The first gap of the optical lattice 8 cos 2x

An atom on the infinite line has H = −d²/dx² + V with V = 8 cos 2x, of period π, in recoil units. Bound the gap between bands 1 and 2.

Bounds are rounded outwards (lower ones down, upper ones up). Percentages, and bounds on the gap for this V, come from the printed numbers.

V is even, so by Floquet theory gap n lies between the levels aₙ and bₙ that grow out of cos nx and sin nx. Here they are a₁ and b₁, of antiperiod π. Adding the amplitudes gives V ≥ v = −8.

a₁ is the lowest level among cos x, cos 3x, cos 5x, …, where
V cos x = 4 cos x + 4 cos 3x
V cos 3x = 4 cos x + 4 cos 5x
V cos 5x = 4 cos 3x + 4 cos 7x
Twice the mean of f(H − E)g, for f and g up to cos 5x, is the matrix

  [5 − E, 4, 0]
  [4, 9 − E, 4]
  [0, 4, 25 − E]

At E = 2.322 its pivots in Gaussian elimination (exact in sign) are 2.68, 0.703 and −0.0689. As one is negative, min–max gives a₁ < 2.322. On the omitted waves H − E ≥ q² + v − E, where q ≥ 7 is the wave number. So the Schur complement is at least the matrix minus Σ uuᵀ/(q² + v − E), with u each wave's column of couplings. For the lower bound take E = 2.317:

omitted | u | denominator
cos 7x | (0, 0, 4) | 49 − 8 − 2.317 = 38.683

The entries that change are
(3, 3): 22.683 − 16/38.683 ≈ 22.2694

The pivots become 2.68, 0.720 and 0.0325. As none is negative, a₁ ≥ 2.317.

b₁ is the lowest level among sin x, sin 3x, sin 5x, …, where
V sin x = −4 sin x + 4 sin 3x
V sin 3x = 4 sin x + 4 sin 5x
V sin 5x = 4 sin 3x + 4 sin 7x
Up to sin 5x the matrix is

  [−3 − E, 4, 0]
  [4, 9 − E, 4]
  [0, 4, 25 − E]

At E = −4.258 its pivots are 1.26, 0.539 and −0.405. As one is negative, b₁ < −4.258. For the lower bound take E = −4.26:

omitted | u | denominator
sin 7x | (0, 0, 4) | 49 − 8 + 4.26 = 45.26

The entries that change are
(3, 3): 29.26 − 16/45.26 ≈ 28.9065

The pivots become 1.26, 0.562 and 0.416. As none is negative, b₁ ≥ −4.26.

So 6.575 ≤ a₁ − b₁ ≤ 6.582. With other numbers of waves in each sector:

waves | b₁ | a₁ | uncertainty/gap | time
1 | [−5.5, −2.9] | [−1.5, 5.1] | 140% | 3 ms
2 | [−4.278, −4.211] | [2.20, 2.53] | 6.0% | 6 ms
3 | [−4.25928, −4.25867] | [2.3173, 2.3214] | 0.072% | 2 ms
4 | [−4.2591831, −4.2591810] | [2.318006, 2.318023] | 0.00029% | 4 ms

The gap therefore lies in [6.5771870, 6.5772061].

A band's Wannier function is centred on x = 0 if its two edges have the same parity, and on π/2 otherwise (Kohn, Zak). Certified with up to 24 waves, and rounded outwards:

band | bottom | top | centre
1 | a₀ ≥ −4.281 | b₁ ≤ −4.259 | π/2
2 | a₁ ≥ 2.318 | b₂ ≤ 2.747 | π/2
3 | a₂ ≥ 6.829 | b₃ ≤ 9.262 | π/2

Changing one amplitude:

amplitude of cos 2x | a₁ − b₁
2 | [1.96, 1.97]
4 | [3.76, 3.77]
8 | [6.57, 6.58]
16 | [10.1, 10.2]